Ground-state bootstrap of a double well coupled to two harmonic modes

On the whole of ℝ³, with ħ = 1, H = 0.5p_x² + 0.125p_y² + 0.5p_z² + V and
  V = 0.5(x² − 1)² + 2y² + 0.25x²y² + (z − x)².
Bound the ground energy E₀ on both sides.

Bounds, including derived ones, are rounded outwards (lower ones down, upper ones up). Widths, growth factors and percentages come from the printed numbers, and keep two significant digits.

Expanded, V = 0.5x⁴ + 0.25x²y² − 2xz + 2y² + z² + 0.5. The ground state is invariant under y → −y and (x, z) → (−x, −z). The partial derivatives of V are
  V_x = 2x³ + 0.5xy² − 2z
  V_y = 0.5x²y + 4y
  V_z = −2x + 2z
Stationarity, ⟨[H, O]⟩ = 0, gives
  O = xp_x: ⟨p_x²⟩ = 2⟨x⁴⟩ + 0.5⟨x²y²⟩ − 2⟨xz⟩
  O = yp_y: ⟨p_y²⟩ = 2⟨x²y²⟩ + 16⟨y²⟩
  O = zp_z: ⟨p_z²⟩ = −2⟨xz⟩ + 2⟨z²⟩
  O = xp_z − zp_x: −2⟨x³z⟩ − 0.5⟨xy²z⟩ − 2⟨x²⟩ + 2⟨xz⟩ + 2⟨z²⟩ = 0
So E₀ = ⟨ε⟩, with ε = 1.5x⁴ + 0.75x²y² − 4xz + 4y² + 2z² + 0.5.

Every state has ⟨O†O⟩ ≥ 0, and the ground state also has ⟨O†[H, O]⟩ ≥ 0, as O cannot lower its energy. For O = ∂_x + W, with a polynomial W, these are ⟨P⟩ ≥ 0 and ⟨N⟩ ≥ 0, where
  P = xV_x + W² − W_x, N = ½V_xx − 2WV_x + 0.5W_x² + 0.125W_y² + 0.5W_z², and likewise in the other variables, with their own ⟨p²⟩ from above as the first term of P.

From below:
  O = ∂_x + 1.1x − 0.8z: P₁ = 2x⁴ + 0.5x²y² + 1.21x² − 3.76xz + 0.64z² − 1.1
  O = ∂_y + 3.8y: P₂ = 2x²y² + 30.44y² − 3.8
  O = ∂_z − 0.8x + 1.1z: P₃ = 0.64x² − 3.76xz + 3.21z² − 1.1
  ε − 0.5P₁ − 0.125P₂ − 0.5P₃ = 0.5x⁴ + 0.25x²y² − 0.925x² − 0.24xz + 0.195y² + 0.075z² + 2.075
This equals 1.43 + 0.195y² + 0.25x²y² + Σ vᵀGv, where the positive pivots of G's Gaussian elimination show that it is a sum of squares:
  v = (x², 1), G = [0.5, −0.5625; −0.5625, 0.645], pivots ≈ 0.50, 0.012
  v = (z, x), G = [0.075, −0.12; −0.12, 0.2], pivots ≈ 0.075, 0.0080
Hence E₀ ≥ 1.43.

Give weight 1 to x and y and weight 2 to z and each momentum. Both conditions, for all O up to a total weight, and stationarity, for products of two such O, form a semidefinite program in the moments. Its least and greatest ⟨H⟩ bound E₀, and its duals are checked exactly. The width between the bounds is relative to the zero-point energy, E₀ − min V ≈ 2.00.

constraints | free moments | lower | upper | width | seconds
⟨V⟩ with position moments only | 7 | 0 | none | — | 0.05
weight 2, without ⟨O†[H, O]⟩ ≥ 0 | 7 | 1.56 | none | — | 0.07
weight 2 (10 operators) | 7 | 1.56 | 2.16 | 0.30 | 0.1
weight 3 (22 operators) | 21 | 1.977 | 2.11 | 0.067 | 0.2
weight 4 (49 operators) | 39 | 1.99672 | 1.9990 | 0.0011 | 0.6
weight 5 (91 operators) | 84 | 1.9969673 | 1.996986 | 9.4×10⁻⁶ | 4
weight 6 (168 operators) | 134 | 1.99697336 | 1.99697338 | 1.0×10⁻⁸ | 33

Trial states give E₀ ≤ 2.25 (Hartree product) and E₀ ≤ 1.99697337 (24 oscillator states a variable). The bootstrap's upper bound passes the first at weight 2.

With constraints left out at weight 4, each bound's distance from the opposite end of the best interval, [1.99697336, 1.99697337], grows by the factor in brackets:

restriction | lower | upper
no O above weight 2 mixes variables | 1.9934 (×14) | 2.062 (×32)
⟨O†O⟩ only without momenta | 1.50 (×2000) | 2.081 (×41)
⟨O†[H, O]⟩ ≥ 0 only to weight 3, stationarity kept | 1.977 (×79) | 2.11 (×56)
no O of weight 4 acts on x | 1.979 (×71) | 2.096 (×49)
no O of weight 4 acts on z | 1.9945 (×9.8) | 2.023 (×13)

The same constraints bound other means. The further columns are uncertified.

mean of | certified at weight 4 | a loose optimum at weight 2, without ⟨O†[H, O]⟩ ≥ 0 | Hartree product state
x² | [0.5518, 0.5572] | 1.07 | 0.41
y² | [0.12096, 0.12100] | 0.12 | 0.12
z² | [0.6595, 0.6652] | 1.12 | 0.42
x²y² | [0.06540, 0.06603] | 0 within 10⁻⁴ | 0.049
y²z² | [0.07898, 0.07965] | not fixed | 0.051
xz | [0.3622, 0.3678] | 0.85 | 0.064
x⁴ | [0.7295, 0.7370] | 1.14 | 0.43
p_x² | [0.7671, 0.7717] | 0.58 | 0.75

O = x + 0.97z − 0.09x³ − 0.03xy² has zero mean, ⟨O[H, O]⟩ ≤ 0.845 and ⟨O²⟩ ≥ 1.669, so E₁ − E₀ ≤ 0.507 (diagonalization gives 0.494). A Gaussian with variances 0.34, 0.12 and 0.35 gives E₀ ≤ 2.259, above the best upper bound by 13% of the zero-point energy. The harmonic approximation min V + ½Σω, with min V ≈ 0 and ω ≈ 1.06, 1.08, 2.61, gives 2.375, which is provably too high.